Four estimates tested against bounds for hard-core bosons on a wheel with seven spokes

The bonds ⟨ij⟩ are 1–2, 1–7, 1–8, 2–3, 2–8, 3–4, 3–8, 4–5, 4–8, 5–6, 5–8, 6–7, 6–8, 7–8. N bosons, at most one to a site, have H = Σ [V nᵢnⱼ − t(bᵢ†bⱼ + bⱼ†bᵢ)]. On which side of the lowest eigenvalue E₀ do the usual estimates from three moments of a state φ fall?
  (a) N = 4; t = 1; V = 1; φ is built from a configuration of lowest energy
  (b) N = 4; t = 3; V = −1 on 1–2, 1–7, 2–3, 3–4, 4–5, 5–6, 6–7 and 6 elsewhere; φ is built from a configuration of lowest energy

Bounds are rounded outwards (lower ones down, upper ones up), while estimates and Ritz values are rounded to the nearest. Percentages come from the rounded numbers as printed.

(a) No off-diagonal element is positive, so by Perron–Frobenius some ground state is nonnegative and has every symmetry. Up to the site permutations (1 2 3 4 5 6 7) and (1 2)(3 7)(4 6), the amplitudes (with their weights) are ψ₁ on 11110000 (7), ψ₂ on 11101000 (14), ψ₃ on 11100001 (7), ψ₄ on 11011000 (7), ψ₅ on 11010100 (7), ψ₆ on 11010001 (14), ψ₇ on 11001001 (7), ψ₈ on 10101001 (7). The weight w counts the configurations that share an amplitude. H is symmetric for the squared norm Σ wψ², and ⟨H⟩ = Σ wψ(Hψ)/Σ wψ². On the amplitudes, H acts as
  (Hψ)₁ = 3ψ₁ − 2ψ₂ − 2ψ₃ − 2ψ₆
  (Hψ)₂ = −ψ₁ + ψ₂ − ψ₃ − ψ₄ − ψ₅ − ψ₆ − ψ₇ − ψ₈
  (Hψ)₃ = −2ψ₁ − 2ψ₂ + 5ψ₃ − 2ψ₆
  (Hψ)₄ = −2ψ₂ + 2ψ₄ − 2ψ₅ − 2ψ₆ − 2ψ₇
  (Hψ)₅ = −2ψ₂ − 2ψ₄ − ψ₅ − 2ψ₆ − 2ψ₈
  (Hψ)₆ = −ψ₁ − ψ₂ − ψ₃ − ψ₄ − ψ₅ + 3ψ₆ − ψ₇ − ψ₈
  (Hψ)₇ = −2ψ₂ − 2ψ₄ − 2ψ₆ + 4ψ₇ − 2ψ₈
  (Hψ)₈ = −2ψ₂ − 2ψ₅ − 2ψ₆ − 2ψ₇ + ψ₈

φ = (0, 0, 0, 0, 1, 0, 0, 0) has Hφ = (0, −1, 0, −2, −1, −1, 0, −2) and H²φ = (4, 5, 4, 2, 13, 3, 12, 4). Its means of H, H² and H³ are −7/7, 91/7, −287/7, so its energy is η = −1, with variance σ² = 12 and third central moment κ = −4. In the span of φ and Hφ, the Ritz values are η + y ± √(y² + σ²) with y = κ/(2σ²), here −7/6 ± √(1/36 + 12) ≈ −4.635, 2.301, and φ's squared overlap with the lower state is p = [1 + y/√(y² + σ²)]/2 ≈ 0.476.

For any positive ψ, the lowest level is a weighted average of the entry-by-entry ratios Hψ/ψ, as the overlap of ψ with that nonnegative ground state shows. So the least ratio is a lower bound (Barta), while ⟨H⟩ is an upper bound. ψ = (16, 30, 13, 34, 53, 24, 26, 39) gives Hψ = (−86, −175, −75, −198, −307, −139, −150, −227), with ratios of about −5.375, −5.83, −5.77, −5.82, −5.79, −5.79, −5.77, −5.82. The least gives E₀ ≥ −35/6 ≥ −5.8334, and ⟨H⟩ = (−9632 − 73500 − 6825 − 47124 − 113897 − 46704 − 27300 − 61971)/(1792 + 12600 + 1183 + 8092 + 19663 + 8064 + 4732 + 10647) ≤ −5.7950.

Hence −5.8334 ≤ E₀ ≤ −5.7950, a gap of 0.57% of the trial energy's depth below the best unsymmetrized configuration (at 1). Numerically (uncertified) E₀ ≈ −5.7957, so the lower bound has 98% of the slack.

Set against that enclosure, the estimates from φ (with the Ritz values and p unrounded) are
  Weinstein, η − σ: −4.464, above E₀
  Temple, η − σ²/(β − η) with the upper Ritz value for β: −4.635, above E₀
  Davidson, which multiplies the lower Ritz value's gain on η by 2 − p: −6.540, below E₀
  connected moments, η − σ⁴/κ: 35.000, above E₀
Temple's formula has returned the lower Ritz value, an upper bound: it needs a β that is at most the second level. Weinstein's interval η ± σ always holds some level, but here not the lowest.

(b) Now
  (Hψ)₁ = −3ψ₁ − 6ψ₂ − 6ψ₃ − 6ψ₆
  (Hψ)₂ = −3ψ₁ − 5ψ₂ − 3ψ₃ − 3ψ₄ − 3ψ₅ − 3ψ₆ − 3ψ₇ − 3ψ₈
  (Hψ)₃ = −6ψ₁ − 6ψ₂ + 16ψ₃ − 6ψ₆
  (Hψ)₄ = −6ψ₂ − 2ψ₄ − 6ψ₅ − 6ψ₆ − 6ψ₇
  (Hψ)₅ = −6ψ₂ − 6ψ₄ − 7ψ₅ − 6ψ₆ − 6ψ₈
  (Hψ)₆ = −3ψ₁ − 3ψ₂ − 3ψ₃ − 3ψ₄ − 3ψ₅ + 14ψ₆ − 3ψ₇ − 3ψ₈
  (Hψ)₇ = −6ψ₂ − 6ψ₄ − 6ψ₆ + 17ψ₇ − 6ψ₈
  (Hψ)₈ = −6ψ₂ − 6ψ₅ − 6ψ₆ − 6ψ₇ + 12ψ₈

φ = (1, 0, 0, 0, 0, 0, 0, 0) has Hφ = (−3, −3, −6, 0, 0, −3, 0, 0) and H²φ = (81, 51, −42, 36, 36, −6, 36, 36). Its means of H, H² and H³ are −21/7, 567/7, −1827/7, so η = −3, with σ² = 72 and κ = 414. The Ritz values are −1/8 ± √(529/64 + 72) ≈ −9.084, 8.834, and p ≈ 0.660.

ψ = (27, 42, 15, 47, 60, 21, 22, 27) gives Hψ = (−549, −867, −300, −964, −1242, −426, −448, −546), with ratios of about −20.33, −20.64, −20, −20.51, −20.7, −20.29, −20.36, −20.22. The least gives E₀ ≥ −207/10 = −20.7, and ⟨H⟩ = (−103761 − 509796 − 31500 − 317156 − 521640 − 125244 − 68992 − 103194)/(5103 + 24696 + 1575 + 15463 + 25200 + 6174 + 3388 + 5103) ≤ −20.5448.

Hence −20.7 ≤ E₀ ≤ −20.5448, a gap of 0.88% of the trial energy's depth below the best unsymmetrized configuration (at −3). Numerically E₀ ≈ −20.5462, so the lower bound has over 99% of the slack.

Set against that enclosure, the estimates from φ (with the Ritz values and p unrounded) are
  Weinstein: −11.485, above E₀
  Temple: −9.084, above E₀
  Davidson: −11.150, above E₀
  connected moments: −15.522, above E₀